He⁺ in a harmonic well, m = 2: a lower bound from the local energy, built term by term

An electron moves at distance r from a charge 2 fixed at the origin, and at distance ρ from the z axis. A harmonic trap centred on the origin has frequency 1.5 along z and 0 across. E is the lowest level with angular momentum 2 about the z axis. In atomic units
  H = −∇²/2 + V, with V = 9z²/8 − 2/r.
A large variational calculation gives E ≈ 0.445277 (computed), and the continuum for this symmetry starts at 0.75. The task is to prove a lower bound without a basis set.

The configurations are 0 ≤ ρ ≤ r, and V = −2/r + 9r²/8 − 9ρ²/8. The lowest state is unique and has no nodes beyond those that its symmetry forces, so it is χ times a function of r and ρ, where χ = (x + iy)². As ∇²χ = 0, ∇²(χf) = χΔf, where Δf = ∇²f + 2∇χ·∇f/χ. Then
  |∇r|² = 1, |∇ρ|² = 1, ∇r·∇ρ = ρ/r, Δr = 6/r, Δρ = 5/ρ.

The local energy of φ = χ exp(−S) is
  W = Hφ/φ = V + ΔS/2 − |∇S|²/2.
For any state ψ of this form, integration by parts gives ⟨ψ|H − W|ψ⟩ = ∫|∇ψ − ψ∇φ/φ|²/2 ≥ 0, so E ≥ inf W (Barta's inequality). Here S must be finite inside the region. It may have cusps, but no kink across a surface, which would add a delta function to W. W is concave in the coefficients of S, so optimizing them is a convex problem with one constraint for each configuration, and only a few constraints are active. Adding a multiple of f to S changes W at the rate Δf/2 − ∇S·∇f. It can raise the best bound by at most its coefficient times the sum of these rates, weighted by the active constraints' Lagrange multipliers. Limits are for ε → 0⁺. Where W diverges, the constraint is that its leading coefficient is not negative, and the rates are those of that coefficient. The rates use the printed coefficients. Multipliers and optimized values are only computed. The multipliers add up to 1, apart from those where W diverges, and negligible ones are left out. “Proved” means that W ≥ the bound, with its denominators cleared, was verified rigorously for all configurations by Bernstein subdivision. Proved bounds are rounded down, and the gaps and their percentages come from the bounds and E as printed.

Start with S = αr, for which
  W = (3α − 2)/r − α²/2 + 9r²/8 − 9ρ²/8.
With α = 0.7, E ≥ −0.25 is proved, which leaves a gap of 0.70 to the computed E.
At the optimum, the active constraints are:
  (1) r = 1/ε, ρ = 1/ε (far away, perpendicular to the axis): W → −α²/2, multiplier 0.78
  (2) r = 1, ρ = 1 (perpendicular to the axis): W = −α²/2 + 3α − 2, multiplier 0.22
Constraint (2) lies on r = ρ, where
  W = (3α − 2)/ρ − α²/2.

Each new term comes from a scan of simple ones, with constants sized from the variational wave function. Every candidate in turn is added, with all the coefficients roughly optimized, and one is picked by how much of the gap it closes, with a penalty for a long Δf. The other candidates shown are sampled afterwards, favouring those that gain, but leaving out any that beat it or nearly tie. Pairs of the candidates shown are tried too, though some may be skipped. A pair is kept only if it looks clearly better than those tried that include the term picked and have no tiny coefficient. The search also tries dropping a term that it added earlier, or changing any constant in it. These tries are reported only when they are adopted.

Round 1. About 80 candidates are tried for a term βf, including these:
  f = r(r² − ρ²)/(1 + r), Δf = 2(6r² − 5ρ² + 6r³ − 4rρ² + r⁴)/(r(1 + r)³).
  f = ρ³/(10 + r), Δf = 21ρ/(10 + r) − 12ρ³/(r(10 + r)²) + 2ρ³/(10 + r)³. It makes ε²W → −2β² at r = 1/ε, ρ = 1/ε, so β = 0.
  f = ln(1 + r² − ρ²), Δf = 2/(1 + r² − ρ²) − 4r²/(1 + r² − ρ²)² + 4ρ²/(1 + r² − ρ²)².
  f = ρ⁴/r³, Δf = 32ρ²/r³ − 30ρ⁴/r⁵.
With all the coefficients optimized again:
  f | rates at (1), (2) | weighted sum | best β | bound
  r(r² − ρ²)/(1 + r) | 1, 0.5 | 0.89 | 0.75 | 0.38
  ln(1 + r² − ρ²) | 1, 1 | 1 | 0.55 | 0.18
  ρ⁴/r³ | −0.7, 0.3 | −0.48 | no gain (meaning under about 1% of what is left to gain)
Keep r(r² − ρ²)/(1 + r), so that S = αr + βr(r² − ρ²)/(1 + r).
With β = 0.748 and α = 0.8, E ≥ 0.373 is proved, which leaves a gap of 0.072.
At the optimum, the active constraints are:
  (1) r = 3.5, ρ = 3.5 (perpendicular to the axis): W = −α²/2 + 6α/7 + 7β/9 − 4/7, multiplier 0.997
  (2) r = 10, ρ = 0 (along the axis): multiplier 0.003
Constraint (2) lies on ρ = 0, where
  W = (3α − 2)/r + 9r²/8 + 6βr/(1 + r) − 6βr²/(1 + r)² + βr³/(1 + r)³ − (α + 3βr²/(1 + r) − βr³/(1 + r)²)²/2.

Round 2. About 80 candidates are tried for a term γf, including these:
  f = ρ⁴/r³.
  f = ρ⁴/(5 + r)², Δf = 32ρ²/(5 + r)² − 28ρ⁴/(r(5 + r)³) + 6ρ⁴/(5 + r)⁴. It makes ε²W → −2γ² at r = 1/ε, ρ = 1/ε, so γ = 0.
  f = ln(50 + r²), Δf = 14/(50 + r²) − 4r²/(50 + r²)².
  f = ρ³/r², Δf = 21ρ/r² − 18ρ³/r⁴.
  f = ρ², Δf = 12. It makes ε²W → −2γ² at r = 1/ε, ρ = 1/ε, so γ = 0.
With all the coefficients optimized again:
  f | rates at (1), (2) | weighted sum | best γ | bound
  ρ⁴/r³ | −0.51, 0 | −0.51 | −0.11 | 0.430
  ln(50 + r²) | 0.016, −2.0 | 0.010 | 0.47 | 0.381
  ρ³/r² | −0.37, 0 | −0.37 | −0.15 | 0.428
Keep ρ⁴/r³, so that S = αr + βr(r² − ρ²)/(1 + r) + γρ⁴/r³.
With γ = −0.11, β = 0.744 and α = 0.876, E ≥ 0.4295 is proved, which leaves a gap of 0.016.
At the optimum, the active constraints are:
  (1) r = 4.8, ρ = 4.8 (perpendicular to the axis): W = −α²/2 − αγ − γ²/2 + 5α/8 + 24β/29 + 5γ/24 − 5/12, multiplier 0.784
  (2) r = 1.58, ρ = 1.42 (at 64° to the axis): multiplier 0.21
  (3) r = 6, ρ = 0 (along the axis): multiplier 0.006

Round 3. About 70 candidates are tried for a term δf, including these:
  f = ρ³/(1 + r), Δf = 21ρ/(1 + r) − 12ρ³/(r(1 + r)²) + 2ρ³/(1 + r)³. It makes ε²W → −2δ² at r = 1/ε, ρ = 1/ε, so δ = 0.
  f = ρ³/r, Δf = 21ρ/r − 10ρ³/r³. It makes ε²W → −2δ² at r = 1/ε, ρ = 1/ε, so δ = 0.
  f = (r² − ρ²)/(1 + r)², Δf = 2/(1 + r)² − 20r/(1 + r)³ + 20ρ²/(r(1 + r)³) + 6r²/(1 + r)⁴ − 6ρ²/(1 + r)⁴.
  f = ln(1 + r² − ρ²).
With all the coefficients optimized again:
  f | rates at (1), (2), (3) | weighted sum | best δ | bound
  (r² − ρ²)/(1 + r)² | 0.030, −0.17, −0.43 | −0.015 | −0.44 | 0.4340
  ln(1 + r² − ρ²) | 1, −0.82, −3.0 | 0.59 | 0.011 | 0.4350
Keep ln(1 + r² − ρ²), so that S = αr + βr(r² − ρ²)/(1 + r) + γρ⁴/r³ + δ ln(1 + r² − ρ²).
With δ = 0.01, γ = −0.1, β = 0.744 and α = 0.87, E ≥ 0.4347 is proved, which leaves a gap of 0.011.

So far, S = 0.87r + 0.744r(r² − ρ²)/(1 + r) − 0.1ρ⁴/r³ + 0.01 ln(1 + r² − ρ²)
gives E ≥ 0.4347. The gap is 1.5% of the first one, and 3.5% of the binding energy. Optimized, all the terms give 0.4350, and leaving out one that was added earlier would give:
  without r(r² − ρ²)/(1 + r): 0.18
  without ρ⁴/r³: 0.408

The search went further. Those steps are left out, as each gained little or was not proved, but they did lead to a better bound. The best one proved is E ≥ 0.436, which leaves a gap of 0.0093, and comes from
  S = 0.866r + 0.7499r(r² − ρ²)/(1 + r) − 0.098ρ⁴/r³ + 0.007 ln(1 + r² − ρ²) − 0.03(r² − ρ²)²/(10 + r)².